Raising a lower bound with cutting planes, one fixed square at a time: 4 electrons in 5 orbitals of ethylene beside the methyl cation, 2.40 Å apart

Ethylene beside the methyl cation, stacked in parallel 2.40 Å apart (atoms 1 to 6 are the first one's). Its heavy atoms lie in the yz plane. Bond lengths in Å: C1–C2 1.32. We keep 4 electrons in 5 localized RHF/cc-pVDZ orbitals, and freeze the other 20. Filled in the mean field: 1 = σ(C1–C2), 2 = p(C1) + p(C2) − pz(C7). Empty: 3 = p(C7), 4 = π*(C1–C2), 5 = σ*(C1–C2).

Let a_p and b_p remove an up and a down electron from orbital p, and E_pq = a_p†a_q + b_p†b_q. Then H = Σ h_pq E_pq + ½ Σ (pq|rs) (E_pq E_rs − δ_qr E_ps) is defined by these rounded integrals, with h_pq = h_qp and (pq|rs) = (qp|rs) = (rs|pq). Any others are set to zero. That can drop small repulsion integrals, apart from their mean field, which we add to h. With that and the rounding, this H is only a model of the active space. Energies are in millihartree.
h11 = −2794, h22 = −1949, h33 = −1268, h44 = −1725, h55 = −1436, h12 = 115, h13 = 43, h23 = −254, h45 = 11
(11|11) = 777, (11|22) = 475, (11|33) = 283, (11|44) = 523, (11|55) = 684, (22|22) = 417, (22|33) = 327, (22|44) = 429, (22|55) = 457, (33|33) = 522, (33|44) = 274, (33|55) = 279, (44|44) = 504, (44|55) = 526, (55|55) = 661
(12|12) = 55, (13|13) = 13, (14|14) = 26, (15|15) = 141, (23|23) = 81, (24|24) = 110, (25|25) = 24, (34|34) = 31, (35|35) = 7, (45|45) = 41
(11|12) = −9, (11|13) = −12, (11|23) = 117, (11|45) = 12, (22|12) = −29, (22|13) = −13, (22|23) = 47, (22|45) = −16, (33|12) = −25, (33|13) = −12, (33|23) = −96, (33|45) = −15, (44|12) = −4, (44|13) = −3, (44|23) = 94, (55|12) = −16, (55|13) = −14, (55|23) = 111
(12|13) = 26, (12|23) = 5, (12|45) = 42, (13|45) = 20, (14|15) = 16, (14|24) = 12, (14|25) = 22, (14|34) = 7, (14|35) = 11, (15|24) = 94, (15|25) = −10, (15|34) = 51, (15|35) = −8, (23|45) = 4, (24|25) = −13, (24|34) = 58, (24|35) = −6, (25|34) = −6, (25|35) = 13, (34|35) = −3

E₀ is the lowest energy of this finite-basis H for 4 electrons with total spin 0. ⟨H⟩ is linear in the moments γ_pq = ⟨E_pq⟩ and Γ(pq|rs) = ⟨E_pq E_rs⟩ − δ_qr γ_ps, the spin-free one- and two-electron reduced density matrices (RDMs). As H is real, we can take the state to be real, with γ_pq = γ_qp and Γ(pq|rs) = Γ(rs|pq) = Γ(qp|sr). Minimizing ⟨H⟩ over all values of the moments that meet a chosen set of necessary conditions is a semidefinite program, and gives a lower bound (the variational 2-RDM method, or bootstrap).

Our operators are the excitations E_pq, the triplet excitations M_pq = √6 b_p†a_q, the singlet pairs S_pq = b_q a_p + b_p a_q, the triplet pairs T_pq = √6 a_q a_p, the hole pairs S† and T†, and c_p = √2 a_p and c†. The square roots only clear fractions. Averaging a state over all directions of its spin leaves γ and Γ unchanged, so we always do so, for trial states too. Then γ and Γ determine the averages of our operators' products, through ⟨a_p†a_q⟩ = γ_pq/2, ⟨a_p†b_r†b_s a_q⟩ = [2Γ(pq|rs) + Γ(ps|rq)]/6 and ⟨a_p†a_r†a_s a_q⟩ = [Γ(pq|rs) − Γ(ps|rq)]/6, and the same with a and b exchanged.

The N-representability conditions that we impose are:
- Sum rules, two for the number of electrons and one for the total spin: Σ γ_pp = 4, Σ_r Γ(pq|rr) = 3γ_pq and Σ_r Γ(pr|rq) = 0.
- The square O†O has ⟨O†O⟩ ≥ 0 for every real combination O of the operators in a chosen basis, so that their moment matrix ⟨A†B⟩ is positive semidefinite. It has a block for each type of operator, and the constant 1 counts as type E. Complete blocks give the P (S, T), Q (S†, T†) and G (E, M) conditions.

For a cubic operator O, the three-body terms cancel in the anticommutator {O†, O} = O†O + OO†, which we take as its square. So ⟨{O†, O}⟩ ≥ 0 is one more condition on the same moments (Erdahl). Cubic operators in the basis get blocks of their own, with entries ⟨{A†, B}⟩. The blocks Ec and Ma hold the products E_pq c_r (spin 1/2) and M_pq a_r (spin 3/2), and if complete they give the T2 condition. Sc and Ta hold S_pq c_r (spin 1/2) and T_pq a_r (spin 3/2), and give T1. Not all are independent, as S_pq c_r + S_qr c_p + S_rp c_q = 0.

This H is small enough to diagonalize, so we do that first. To make a trial state, we take the main kets of the exact lowest state, and optimize and round their amplitudes. This trial state, which we don't normalize, gives an upper bound. In its kets, pq creates the singlet pair a_p†b_q† + a_q†b_p†, and pp creates a_p†b_p†.
ψ = 1000|11 22⟩ − 122|11 44⟩ − 101|11 33⟩ − 50|22 55⟩ − 28|15 24⟩ + 19|12 44⟩ + 18|12 45⟩ − 16|22 44⟩ − 15|11 23⟩ + 11|44 55⟩ − 10|11 55⟩ − 9|22 45⟩ + 7|15 34⟩ + 6|11 45⟩ + 5|33 55⟩ + 4|12 33⟩ − 4|22 33⟩ − 2|12 55⟩ + 2|33 44⟩ + |23 55⟩
Its energy is U ≈ −6545.977, and its correlation energy, counted from its first ket, is 44. The orbitals hold 1.99, 1.94, 0.02, 0.04 and 0.01 electrons. By the gap we mean U minus the lower bound, and by a gain or loss a rise or fall of the lower bound. We also use E₀ to judge our progress and decide when to stop.

We start with every linear and quadratic operator in the basis. The bound is then −6547.136.

Instead of enlarging the basis, we now add cutting planes: single conditions ⟨{O†, O}⟩ ≥ 0, in which O has up to 4 terms with fixed coefficients. The most violated cut on a few operators is the lowest eigenvector of their moment matrix at the minimizer. We also try 1 − θ times that matrix plus θ times the trial state's, which favours an O that nearly annihilates ψ. The eigenvectors are scaled and rounded to integers.

If the square averages to −v at the minimizer and to s in ψ, then moving the minimizer a fraction v/(v + s) of the way to ψ satisfies the cut. So its gain has the ceiling gap × v/(v + s). At each step we search the cubic operators for small sets that give a violated cut, and shortlist up to ten by cheap estimates that use ψ. We make their cuts for θ = 0, 0.5, 0.8 and 0.95, and discard any that the minimizer satisfies. We try the rest by solving again, and keep the best. Those that we show or work through are picked afterwards: the winner, and a random sample that favours cuts from the same set. Choices are made before rounding, and ties or very near ties are broken arbitrarily. Gains, losses and computed bounds follow from the rounded gaps, so a very small gain or loss shows as zero. Moments, matrix entries, weights and other diagnostics are each rounded from unrounded values, so they can disagree in the last digits, or show as zero when small. Numbers are computed in floating point unless they are called proved. Proved bounds are rounded outwards, and the windows between them come from the printed numbers, as do percentages. By the minimizer we mean the optimal moments, taken near their analytic centre if they aren't unique.

The dual solution is a certificate: it writes ⟨H⟩ as the bound plus nonnegative terms, such as weighted squares. A term's slack is its value in ψ, so the slacks add up to the gap and show where the bound, or ψ, falls short. In a tight certificate, an operator's square can therefore have a large weight only if the operator nearly annihilates ψ. A certificate's split into squares isn't unique, so squares that we quote in different places can come from different splits.

Step 1. The gap is 1.159. We try 19 cuts, and show 6.
Slack in each block or other part of the certificate, leaving out any that rounds to zero: E 0.64, M 0.17, S 0.04, S† 0.07, T 0.24.
Terms with most slack, taking at most one from each block: the square of T15 + 0.43 T24 − 0.09 T25 + 0.06 T14 + … with weight 210 has 0.22; the square of E15 + 0.81 E24 + 0.18 E42 + 0.16 E14 + … with weight 243 has 0.20; the square of S11† + 0.31 S22† − 0.15 S12† − 0.09 S13† + … with weight 84 has 0.07.
The minimizer has Γ(55|55) = 0.0061 (0.0053 in ψ) and Γ(44|44) = 0.0335 (0.0309 in ψ). For A = M51a5 and B = M41a4,
⟨{A†, A}⟩ = 3γ55 − Γ(11|55) − 2Γ(15|51) − 3Γ(55|55) = 0.00365
⟨{A†, B}⟩ = −Γ(44|55) − 2Γ(45|54) = −0.01365, ⟨{B†, B}⟩ = 3γ44 − Γ(11|44) − 2Γ(14|41) − 3Γ(44|44) = 0.0292
In ψ, these entries are 0.00443; −0.01027, 0.02575.
θ | O | ⟨{O†, O}⟩ | in ψ | ceiling | gain
0 | 2A + B | −0.011 | 0.0024 | 0.95 | 0.075
0.5 | 5A + 2B | −0.065 | 0.0084 | 1.03 | 0.091
0.5 | 12 E25c1 − 3 E35c1 + 2 E15c1 + E22c5 | −0.51 | 0.32 | 0.71 | 0.062
0 | 2 M11a2 − M52a5 | −0.014 | 0.0024 | 0.99 | 0.065
0.95 | 3 M21a5 + 2 M11a5 | −0.031 | 0.0069 | 0.95 | 0.031
0 | 2 M21a5 − M54a5 | −0.018 | 0.0041 | 0.94 | 0.075
We keep the square of 5 M51a5 + 2 M41a4.

Step 2. The gap is 1.068. We try 18 cuts, and show 4.
The minimizer has Γ(14|52) = −0.0022 (−0.0008 in ψ; coefficient 44 in ⟨H⟩). For A = M11a2, B = M41a5 and C = M51a4,
⟨{A†, A}⟩ = 3γ11 − 3Γ(11|11) − Γ(11|22) − 2Γ(12|21) = 0.0064
⟨{A†, B}⟩ = −Γ(12|54) − 2Γ(14|52) = 0.0077, ⟨{B†, B}⟩ = 3γ44 − 2Γ(11|44) + Γ(11|55) − Γ(14|41) − Γ(15|51) − 2Γ(44|55) − Γ(45|54) = 0.0056
⟨{A†, C}⟩ = −Γ(12|45) − 2Γ(15|42) = −0.0294, ⟨{B†, C}⟩ = −3Γ(45|45) = −0.0147, ⟨{C†, C}⟩ = 3γ55 + Γ(11|44) − 2Γ(11|55) − Γ(14|41) − Γ(15|51) − 2Γ(44|55) − Γ(45|54) = 0.105
In ψ, these entries are 0.00965; 0.0042, 0.0042; −0.028, −0.0113, 0.103.
θ | O | ⟨{O†, O}⟩ | in ψ | ceiling | gain
0 | 4A − 2B + C | −0.070 | 0.028 | 0.76 | 0.081
0.8 | 5A − 3B + C | −0.12 | 0.044 | 0.78 | 0.090
0.5 | 6 E41c5 + 6 E52c5 + 3 E51c4 − 2 E42c4 | −0.25 | 0.11 | 0.74 | 0.114
0 | 2 M21a5 + M11a5 | −0.024 | 0.0032 | 0.94 | 0.065
We keep the square of 6 E41c5 + 6 E52c5 + 3 E51c4 − 2 E42c4. Since E51c4 takes an electron from the nearly empty π*(C1–C2), and its adjoint takes an electron from the nearly empty σ*(C1–C2), both nearly annihilate ψ, and its square averages to only 0.091 there.

Step 3. The gap is 0.954. We try 15 cuts, and show 7.
The minimizer has Γ(12|13) = −0.0028 (−0.0001 in ψ; coefficient 52 in ⟨H⟩) and Γ(11|55) = 0.0057 (0.0070 in ψ). For A = S11c5, B = S34c1, C = S23c5 and D = S24c1,
⟨{A†, A}⟩ = 8 − 8γ11 − 4γ55 + 4Γ(11|11) + 4Γ(11|55) = 0.00218
⟨{A†, B}⟩ = −2Γ(13|54) − 2Γ(14|53) = 0.0013, ⟨{B†, B}⟩ = 4 − 2γ11 − 2γ33 − 2γ44 + Γ(11|33) + Γ(11|44) + 2Γ(33|44) + 2Γ(34|43) = 0.019
⟨{A†, C}⟩ = 4Γ(12|13) = −0.0112, ⟨{B†, C}⟩ = Γ(15|42) = 0.026, ⟨{C†, C}⟩ = 4 − 2γ22 − 2γ33 − 2γ55 + 2Γ(22|33) + Γ(22|55) + 2Γ(23|32) + Γ(33|55) = 0.072
⟨{A†, D}⟩ = −2Γ(12|54) − 2Γ(14|52) = 0.00731, ⟨{B†, D}⟩ = −2γ23 + Γ(11|23) + 2Γ(23|44) + 2Γ(24|43) = −0.006, ⟨{C†, D}⟩ = Γ(15|43) = −0.004, ⟨{D†, D}⟩ = 4 − 2γ11 − 2γ22 − 2γ44 + Γ(11|22) + Γ(11|44) + 2Γ(22|44) + 2Γ(24|42) = 0.0206
In ψ, these entries are 0.00381; −0.00043, 0.017; −0.0005, 0.025, 0.067; 0.00692, −0.0028, −0.0033, 0.0222.
θ | O | ⟨{O†, O}⟩ | in ψ | ceiling | gain
0 | 6A − 3B + 2C − 2D | −0.22 | 0.18 | 0.52 | 0.039
0.5 | 5A − 2D − 2B + C | −0.14 | 0.075 | 0.62 | 0.047
0.8 | 7A − 2D − 2B + C | −0.20 | 0.11 | 0.62 | 0.041
0.95 | 3A − D | −0.0036 | 0.015 | 0.185 | 0.001
0.95 | 2 M21a5 − M54a5 | −0.010 | 0.0041 | 0.68 | 0.025
0.5 | 40 M33a4 + M23a4 | −0.79 | 0.93 | 0.44 | 0.004
0 | 13 M33a4 + 2 M32a4 + M31a4 | −0.20 | 0.058 | 0.74 | 0.020
We keep the square of 5 S11c5 − 2 S24c1 − 2 S34c1 + S23c5. Since S23c5 takes an electron from the nearly empty σ*(C1–C2), and its adjoint puts an electron into the nearly full orbital 2, both nearly annihilate ψ, and its square averages to only 0.067 there.

Step 4. The gap is 0.907. We try 19 cuts, and show 8.
The minimizer has Γ(44|44) = 0.0338 (0.0309 in ψ). For A = M44a5, B = M21a4, C = M31a4 and D = M41a2,
⟨{A†, A}⟩ = 3γ44 − 3Γ(44|44) − Γ(44|55) − 2Γ(45|54) = 0.0075
⟨{A†, B}⟩ = Γ(12|45) + 2Γ(15|42) = 0.02863, ⟨{B†, B}⟩ = 3γ22 − 2Γ(11|22) + Γ(11|44) − Γ(12|21) − Γ(14|41) − 2Γ(22|44) − Γ(24|42) = 0.1108
⟨{A†, C}⟩ = Γ(13|45) + 2Γ(15|43) = −0.0069, ⟨{B†, C}⟩ = 3γ23 − 2Γ(11|23) − Γ(12|31) − 2Γ(23|44) − Γ(24|43) = 0.005, ⟨{C†, C}⟩ = 3γ33 − 2Γ(11|33) + Γ(11|44) − Γ(13|31) − Γ(14|41) − 2Γ(33|44) − Γ(34|43) = 0.11
⟨{A†, D}⟩ = Γ(14|25) − Γ(15|24) = 0.158, ⟨{B†, D}⟩ = −3Γ(24|24) = 0.737, ⟨{C†, D}⟩ = −3Γ(24|34) = −0.01, ⟨{D†, D}⟩ = 3γ44 + Γ(11|22) − 2Γ(11|44) − Γ(12|21) − Γ(14|41) − 2Γ(22|44) − Γ(24|42) = 5.79
In ψ, these entries are 0.00965; 0.02793, 0.10172; −0.0049, 0.0016, 0.101; 0.1645, 0.7097, −0.01, 5.793.
θ | O | ⟨{O†, O}⟩ | in ψ | ceiling | gain
0 | 26A − 13B + 2C + D | −1.3 | 0.50 | 0.66 | 0.044
0.5 | 25A − 13B + 2C + D | −1.2 | 0.42 | 0.67 | 0.045
0.8 | 26A − 14B + 2C + D | −1.3 | 0.37 | 0.71 | 0.043
0.95 | 25A − 14B + 2C + D | −1.2 | 0.35 | 0.70 | 0.038
0.95 | 11 M32a3 + 5 M11a2 − 3 M52a5 + 2 M22a3 | −0.15 | 0.023 | 0.79 | 0.008
0.5 | 8 M21a5 − 2 M11a4 − 2 M31a5 + M21a4 | −0.094 | 0.036 | 0.66 | 0.015
0.95 | 5 M21a2 + 5 M31a3 + 4 M41a5 − 2 M42a5 | −0.042 | 0.044 | 0.44 | 0.008
0 | 30 S55c1 − 9 S44c1 − 4 S55c2 − S22c1 | −1.3 | 1.2 | 0.47 | 0.020
We keep the square of 25 M44a5 − 13 M21a4 + 2 M31a4 + M41a2. To see why M21a4 and M41a2 go together, note that M21a4|11 44⟩ = −M41a2|11 22⟩. These kets have amplitudes −122 and 1000 in ψ, so they cancel in M21a4 − 0.12 M41a2. Its square averages to 0.015 in ψ, against 0.10 for M21a4 alone.

Step 5. The gap is 0.862. We try 15 cuts, and show 6.
Terms with most slack: the square of E15 + 0.38 E24 + 0.12 E42 − 0.1 E25 + … with weight 491 has 0.15; the square of E41c5 + E52c5 + 0.5 E51c4 − 0.33 E42c4 with weight 29 has 0.09.
The minimizer has Γ(34|43) = 0.0010 (0.0002 in ψ; coefficient 31 in ⟨H⟩) and Γ(33|33) = 0.0203 (0.0198 in ψ). For A = M33a4 and B = M23a4,
⟨{A†, A}⟩ = 3γ33 − 3Γ(33|33) − Γ(33|44) − 2Γ(34|43) = 0.00080
⟨{A†, B}⟩ = 3γ23 − 3Γ(23|33) − 2Γ(23|44) − Γ(24|43) = −0.0922, ⟨{B†, B}⟩ = 3γ22 − 2Γ(22|33) − 2Γ(22|44) − Γ(23|32) − Γ(24|42) + Γ(33|44) − Γ(34|43) = 5.80
In ψ, these entries are 0.00131; −0.08715, 5.81.
θ | O | ⟨{O†, O}⟩ | in ψ | ceiling | gain
0 | 40A + B | −0.30 | 0.93 | 0.210 | 0.001
0.5 | 6 M44a5 + 4 M33a5 − 3 M11a5 − M21a4 | −0.051 | 0.074 | 0.35 | 0.007
0.95 | 3 M41a5 + 2 M21a2 − M42a5 | −0.011 | 0.016 | 0.35 | 0.005
0.5 | 24 M33a4 + 4 M32a4 + 2 M31a4 + M41a3 | −0.48 | 0.11 | 0.70 | 0.008
0.5 | 8 M33a4 − M42a3 | −0.039 | 0.0044 | 0.77 | 0.006
0.5 | 26 S12c3 − 7 S13c2 − 5 S22c3 + 2 S45c3 | −0.84 | 0.86 | 0.43 | 0.012
We keep the square of 26 S12c3 − 7 S13c2 − 5 S22c3 + 2 S45c3. Note that (S12c3)†|12 45⟩ = −2 (S45c3)†|11 22⟩ and (S12c3)†|15 24⟩ = (S45c3)†|11 22⟩. In ψ, |12 45⟩, |15 24⟩ and |11 22⟩ have amplitudes 18, −28 and 1000, so they cancel in the adjoint of S12c3 + 0.064 S45c3. Its square averages to 0.0037 in ψ, against 0.020 for S12c3 alone.

Step 6. The gap is 0.850. We try 15 cuts, and show 8.
The minimizer has γ44 = 0.0396 (0.0375 in ψ) and Γ(14|41) = −0.0376 (−0.0356 in ψ; coefficient 26 in ⟨H⟩). For A = S14c2, B = S11c5, C = S24c1 and D = S34c1,
⟨{A†, A}⟩ = 4 − 2γ11 − 2γ22 − 2γ44 + Γ(11|22) + 2Γ(11|44) + 2Γ(14|41) + Γ(22|44) = 0.00021
⟨{A†, B}⟩ = 2Γ(14|52) = −0.00166, ⟨{B†, B}⟩ = 8 − 8γ11 − 4γ55 + 4Γ(11|11) + 4Γ(11|55) = 0.00348
⟨{A†, C}⟩ = −2 + γ11 + γ22 + γ44 − Γ(11|44) + Γ(12|21) − Γ(14|41) − Γ(22|44) − Γ(24|42) = −0.0004, ⟨{B†, C}⟩ = −2Γ(12|54) − 2Γ(14|52) = 0.00584, ⟨{C†, C}⟩ = 4 − 2γ11 − 2γ22 − 2γ44 + Γ(11|22) + Γ(11|44) + 2Γ(22|44) + 2Γ(24|42) = 0.020
⟨{A†, D}⟩ = γ23 + Γ(12|31) − Γ(23|44) − Γ(24|43) = 0.0028, ⟨{B†, D}⟩ = −2Γ(13|54) − 2Γ(14|53) = −0.0013, ⟨{C†, D}⟩ = −2γ23 + Γ(11|23) + 2Γ(23|44) + 2Γ(24|43) = −0.0072, ⟨{D†, D}⟩ = 4 − 2γ11 − 2γ33 − 2γ44 + Γ(11|33) + Γ(11|44) + 2Γ(33|44) + 2Γ(34|43) = 0.021
In ψ, these entries are 0.00141; −0.00151, 0.0038; −0.0023, 0.0069, 0.022; 0.00105, −0.0004, −0.003, 0.017.
θ | O | ⟨{O†, O}⟩ | in ψ | ceiling | gain
0 | 5A + 3B − C − D | −0.038 | 0.031 | 0.47 | 0.017
0.5 | 6A + 4B − C − D | −0.055 | 0.035 | 0.52 | 0.020
0.8 | 9A + 6B − C − D | −0.11 | 0.065 | 0.53 | 0.018
0.95 | 10A + 7B − C − D | −0.13 | 0.083 | 0.52 | 0.016
0.8 | 3 M11a5 − 2 M44a5 − M33a5 + M54a5 | −0.016 | 0.011 | 0.50 | 0.008
0.5 | 9 S22c4 − 7 S23c4 − S11c4 + S33c4 | −0.16 | 0.25 | 0.33 | 0.008
0.5 | 6 S14c2 + 4 S11c5 − S24c1 | −0.039 | 0.033 | 0.46 | 0.013
0.8 | 9 S14c2 + 4 S11c5 − S34c1 | −0.066 | 0.068 | 0.42 | 0.009
We keep the square of 6 S14c2 + 4 S11c5 − S24c1 − S34c1.

Step 7. The gap is 0.830. We try 19 cuts, and show 3.
The minimizer has Γ(33|33) = 0.0205 (0.0198 in ψ) and Γ(34|43) = 0.0009 (0.0002 in ψ; coefficient 31 in ⟨H⟩). For A = M33a4 and B = M23a4,
⟨{A†, A}⟩ = 3γ33 − 3Γ(33|33) − Γ(33|44) − 2Γ(34|43) = 0.00085
⟨{A†, B}⟩ = 3γ23 − 3Γ(23|33) − 2Γ(23|44) − Γ(24|43) = −0.0973, ⟨{B†, B}⟩ = 3γ22 − 2Γ(22|33) − 2Γ(22|44) − Γ(23|32) − Γ(24|42) + Γ(33|44) − Γ(34|43) = 5.80
In ψ, these entries are 0.00131; −0.08715, 5.81.
θ | O | ⟨{O†, O}⟩ | in ψ | ceiling | gain
0 | 40A + B | −0.62 | 0.93 | 0.33 | 0.001
0.5 | 5 M21a5 − 2 M31a5 − 2 M54a5 − M22a5 | −0.064 | 0.017 | 0.66 | 0.021
0.8 | 4 M21a5 − 2 M54a5 − M31a5 | −0.019 | 0.018 | 0.43 | 0.004
We keep the square of 5 M21a5 − 2 M31a5 − 2 M54a5 − M22a5.

Step 8. The gap is 0.809. We try 12 cuts, and show 4.
Slack by part: E 0.28, M 0.07, S 0.08, S† 0.05, T 0.10, cuts 0.23.
For A = S25c1 and B = S44c5,
⟨{A†, A}⟩ = 4 − 2γ11 − 2γ22 − 2γ55 + Γ(11|22) + Γ(11|55) + 2Γ(22|55) + 2Γ(25|52) = −0.000042
⟨{A†, B}⟩ = −2Γ(14|24) = 0.08, ⟨{B†, B}⟩ = 8 − 8γ44 − 4γ55 + 4Γ(44|44) + 4Γ(44|55) = 7.80
In ψ, these entries are 0.00133; 0.07, 7.80.
θ | O | ⟨{O†, O}⟩ | in ψ | ceiling | gain
0 | A | −0.000042 | 0.0013 | 0.025 | 0.000
0 | 7 M22a4 + 5 M54a5 + M21a4 − M32a4 | −0.11 | 0.029 | 0.64 | 0.035
0 | 18 S25c1 + S11c4 + S22c5 | −0.28 | 0.15 | 0.53 | 0.019
0.5 | 9 S25c1 + 2 S24c1 − S12c5 | −0.082 | 0.058 | 0.47 | 0.010
We keep the square of 7 M22a4 + 5 M54a5 + M21a4 − M32a4.

Step 9. The gap is 0.774. We try 9 cuts, and show 7.
The minimizer has Γ(13|31) = −0.0215 (−0.0202 in ψ; coefficient 13 in ⟨H⟩). For A = M11a2, B = M32a3, C = M52a5 and D = M43a4,
⟨{A†, A}⟩ = 3γ11 − 3Γ(11|11) − Γ(11|22) − 2Γ(12|21) = 0.00915
⟨{A†, B}⟩ = Γ(11|33) + 2Γ(13|31) = −0.00026, ⟨{B†, B}⟩ = 3γ33 − Γ(22|33) − 2Γ(23|32) − 3Γ(33|33) = 0.00155
⟨{A†, C}⟩ = Γ(11|55) + 2Γ(15|51) = 0.01570, ⟨{B†, C}⟩ = −Γ(33|55) − 2Γ(35|53) = 0.00034, ⟨{C†, C}⟩ = 3γ55 − Γ(22|55) − 2Γ(25|52) − 3Γ(55|55) = 0.0260
⟨{A†, D}⟩ = 0, ⟨{B†, D}⟩ = Γ(23|44) + 2Γ(24|43) = −0.00547, ⟨{C†, D}⟩ = 0, ⟨{D†, D}⟩ = 3γ44 − Γ(33|44) − 2Γ(34|43) − 3Γ(44|44) = 0.0184
In ψ, these entries are 0.00965; 0, 0.00057; 0.015484, 0, 0.02575; 0, −0.0030, 0, 0.0193.
θ | O | ⟨{O†, O}⟩ | in ψ | ceiling | gain
0 | 7A + 6B − 4C + 2D | −0.055 | 0.043 | 0.43 | 0.005
0.5 | 5A + 4B − 3C + D | −0.027 | 0.013 | 0.52 | 0.006
0.8 | 10B + 7A − 4C + 2D | −0.069 | 0.032 | 0.53 | 0.002
0.95 | 5 M11a2 − 3 M52a5 | −0.0080 | 0.0084 | 0.38 | 0.001
0.8 | 5 M11a2 − 3 M52a5 + M32a3 | −0.011 | 0.0090 | 0.43 | 0.002
0.95 | 40 M33a4 + M23a4 | −0.15 | 0.93 | 0.108 | 0.000
0 | 7 M33a4 − M42a3 | −0.018 | 0.0061 | 0.58 | 0.002
We keep the square of 5 M11a2 + 4 M32a3 − 3 M52a5 + M43a4.

Step 10. The gap is 0.768. We try 12 cuts, and show 6.
The minimizer has Γ(55|55) = 0.0058 (0.0053 in ψ). For A = M51a5, B = M21a2 and C = M31a3,
⟨{A†, A}⟩ = 3γ55 − Γ(11|55) − 2Γ(15|51) − 3Γ(55|55) = 0.00425
⟨{A†, B}⟩ = −Γ(22|55) − 2Γ(25|52) = 0.0060338, ⟨{B†, B}⟩ = 3γ22 − Γ(11|22) − 2Γ(12|21) − 3Γ(22|22) = 0.0099345
⟨{A†, C}⟩ = −Γ(33|55) − 2Γ(35|53) = 0.0003487, ⟨{B†, C}⟩ = −Γ(22|33) − 2Γ(23|32) = −0.002066, ⟨{C†, C}⟩ = 3γ33 − Γ(11|33) − 2Γ(13|31) − 3Γ(33|33) = 0.003782
In ψ, these entries are 0.00443; 0.00584, 0.01039; 0, −0.00131, 0.0019.
θ | O | ⟨{O†, O}⟩ | in ψ | ceiling | gain
0 | 7A − 5B − 3C | −0.0083 | 0.046 | 0.117 | 0.002
0.5 | 6A − 4B − 3C | −0.0058 | 0.031 | 0.121 | 0.003
0.8 | 8 M51a5 − 5 M21a2 − 4 M31a3 − 2 M11a2 | −0.082 | 0.015 | 0.65 | 0.042
0.95 | 7 M51a5 − 4 M21a2 − 2 M11a2 | −0.018 | 0.027 | 0.31 | 0.002
0.8 | 8 M11a2 − 5 M52a5 + M31a3 + M32a3 | −0.010 | 0.025 | 0.219 | 0.000
0.5 | 29 M33a4 + 5 M32a4 + 3 M31a4 + 2 M41a3 | −0.29 | 0.22 | 0.44 | 0.001
We keep the square of 8 M51a5 − 5 M21a2 − 4 M31a3 − 2 M11a2.

With 10 cuts, the bound is −6546.703 and the gap is 0.726. We stop here, because our limited search finds no candidate that gains much, though a wider one might. These are the cuts' weights in the final certificate, and what each is now worth:
step | gain when added | weight now | loss if removed now
1 | 0.091 | 0 | 0.000
2 | 0.114 | 0 | 0.000
3 | 0.047 | 0.72 | 0.059
4 | 0.045 | 0.092 | 0.060
5 | 0.012 | 0.030 | 0.011
6 | 0.020 | 0.64 | 0.034
7 | 0.021 | 1.5 | 0.058
8 | 0.035 | 0.33 | 0.017
9 | 0.006 | 0 | 0.000
10 | 0.042 | 0.69 | 0.042
Putting the cuts' terms into the basis instead (31 more operators), so that the solver can choose the coefficients, leaves a gap of 0.621.

Completing every cubic block would leave a gap of 0.044.

The sum-of-squares certificate for the conditions that we chose, rounded to rational numbers and verified in exact arithmetic, proves E₀ ≥ −6546.704.

With the trial state, we have proved −6546.704 ≤ E₀ ≤ −6545.977, a window of 0.727, or 1.7% of ψ's correlation energy. Our earlier diagonalization gave E₀ ≈ −6545.997, so the lower bound is off by 0.707 and the upper by 0.020.